²⁸Al in the d5/2–s1/2–d3/2 shell model with a surface delta force, spin 5

²⁸Al is modelled as five protons and seven neutrons outside an inert ¹⁶O core, in the finite basis of the orbits 0d5/2, 1s1/2 and 0d3/2 at ε = 0, 0.9 and 5.1 MeV. They interact only through the surface delta force −4πA δ(Ω₁₂), with all radial integrals set to 1 and A = 1 MeV for pairs of isospin 0 and 0.7 MeV for isospin 1. Bound E, the lowest of the 9,598 levels with spin I = 5.

Bounds are rounded outwards (lower ones down, upper ones up). Gaps come from the printed numbers, and each set of other percentages is rounded to sum to 100%, counting any unlisted rest.

Diagonal elements of the interaction V, in MeV:
d5/2–d5/2, J = 0…5: −2.10, −1.63, −0.48, −0.91, −0.20, −1.43
d5/2–s1/2, J = 2, 3: −0.80, −2.00 (T = 0) and −0.84, 0 (T = 1)
d5/2–d3/2, J = 1…4: −3.60, −1.43, −0.74, −1.43 (T = 0) and 0, −0.24, 0, −0.80 (T = 1)
s1/2–s1/2, J = 0, 1: −0.70, −1.00
s1/2–d3/2, J = 1, 2: −2.00, −1.20 (T = 0) and 0, −0.56 (T = 1)
d3/2–d3/2, J = 0…3: −1.40, −1.20, −0.28, −1.20
Between J = 0 pairs in d5/2, s1/2, d3/2, V ≈ [−2.10, −1.21, −1.71; −1.21, −0.70, −0.99; −1.71, −0.99, −1.40].

Average over all determinants of protons (d5/2)⁵, neutrons (d5/2)⁶ (s1/2)¹. Pair counts times means of the unrounded V, isospin 0 then 1, are 17.5·(−1.2857) + 37.5·(−0.4200) for d5/2–d5/2 and 2.5·(−1.5000) + 8.5·(−0.3500) for d5/2–s1/2. With Σε = 0.9, this centroid, taken without regard to spin, is −44.07.

H is the sum over 66 pairs of V + (ε₁ + ε₂)/11, whose lowest eigenvalues, with their (J, T), are at least −5.675 (1, 0), −3.904 (0, 1), −3.311 (3, 0), −3.036 (2, 0) and −2.856 (1, 0). So E ≥ 66·(−5.675) ≥ −374.55. By Yang's bound one pair state holds at most 12·14/(2·24) = 7/2 pairs, so filling the multiplets gives E ≥ (21/2)·(−5.675) + (21/2)·(−3.904) + (49/2)·(−3.311) + (35/2)·(−3.036) + 3·(−2.856) ≥ −243.40.

Minimizing ⟨H⟩ over two-body density matrices that obey necessary conditions gives a lower bound. Coupled to good angular momentum, the matrix has 63 entries, with ⟨I²⟩ = 30 (which fixes the spin only on average) and ⟨T²⟩ ≥ 2. D, Q and G require ⟨O†O⟩ ≥ 0 for O = aa, a†a† and a†a, and T1 and T2 require ⟨O†O + OO†⟩ ≥ 0 for a†a†a† and a†a†a, in blocks labelled by the rank and isospin of O. Where a row's optimum clearly violates a block not yet imposed, one is named. The last row gives up isospin averaging, to fix exactly Z = 5 valence protons.
conditions | blocks, largest size | E ≥ | gap | violated eigenvalue | time
D | 10, 5 | −176.43 | 2393% | G(2, 0): −3.1 | 30 ms
DQ | 20, 5 | −175.72 | 2379% | G(2, 0): −3.0 | 50 ms
DG | 22, 8 | −60.79 | 215% | Q(3, 0): −0.13 | 80 ms
DQG | 32, 8 | −60.48 | 209% | T2(5/2, 1/2): −0.24 | 80 ms
+T1 | 45, 22 | −58.57 | 173% | T2(5/2, 1/2): −0.15 | 0.2 s
+T2 | 60, 66 | −55.02 | 106% | – | 0.8 s
+sharp Z | 64, 130 | −52.56 | 60% | – | 13 s
From above, diagonalization (26,914 states, 4 s) gives −49.38. So −52.56 ≤ E ≤ −49.38 MeV, with the lower bound from the +sharp Z row, whose own certificate isn't printed. Gaps to that upper bound are shares of 5.31 MeV, the trial state's gain below the centroid.

In the trial state, the DQG certificate's squares make up its gap of 11.10 MeV (G 93%, Q 5%, D 2%). Of its 12 G blocks, these matter most. Listed, from unrounded values, are the lowest eigenvalue at the DQ optimum, the MeV lost if the block is dropped, its squares' value in the trial state, and the main transitions in its leading square.
block | eigenvalue | loss | value | transitions
(2, 1) | −0.68 | 10 | 1.73 | 26% d3/2→s1/2, 25% d3/2→d5/2, 25% s1/2→d5/2
(1, 0) | −2.99 | 9.7 | 0.49 | 65% d3/2→d5/2, 16% d3/2→d3/2, 11% s1/2→s1/2
(1, 1) | −1.34 | 7.5 | 2.57 | 50% d3/2→d5/2, 22% d5/2→d5/2, 13% d5/2→d3/2
(3, 0) | −1.54 | 2.7 | 1.82 | 33% d5/2→s1/2, 28% d3/2→d5/2, 22% s1/2→d5/2
(2, 0) | −3.00 | 2.1 | 0.82 | 50% d3/2→d5/2, 15% d3/2→s1/2, 11% s1/2→d3/2
(3, 1) | −0.63 | 1.8 | 2.78 | 29% d5/2→d5/2, 24% d5/2→s1/2, 23% s1/2→d5/2
(0, 1) | −0.87 | 0.079 | 0.12 | 58% d5/2→d5/2, 38% d3/2→d3/2, 4% s1/2→s1/2

The orbits' occupations (uncertified), and the number of pairs in the fullest J = 0 isotriplet:
optimum | d5/2 | s1/2 | d3/2 | pairs
DQ | 6.00 | 2.00 | 4.00 | 16.88
DQG | 6.97 | 2.40 | 2.63 | 1.65
+T1 | 7.55 | 2.40 | 2.05 | 2.19
+T2 | 8.02 | 2.56 | 1.42 | 2.17
diagonalization | 8.61 | 2.48 | 0.91 | 1.82

With ⟨H⟩ ≤ −49.38 added, the last rung proves that the lowest state has, on average, 6.26 to 10.01 nucleons in d5/2, 0.82 to 3.75 in s1/2 and 0.18 to 3.19 in d3/2. So d5/2 holds at least 0.99 fewer than the 11 of simple filling.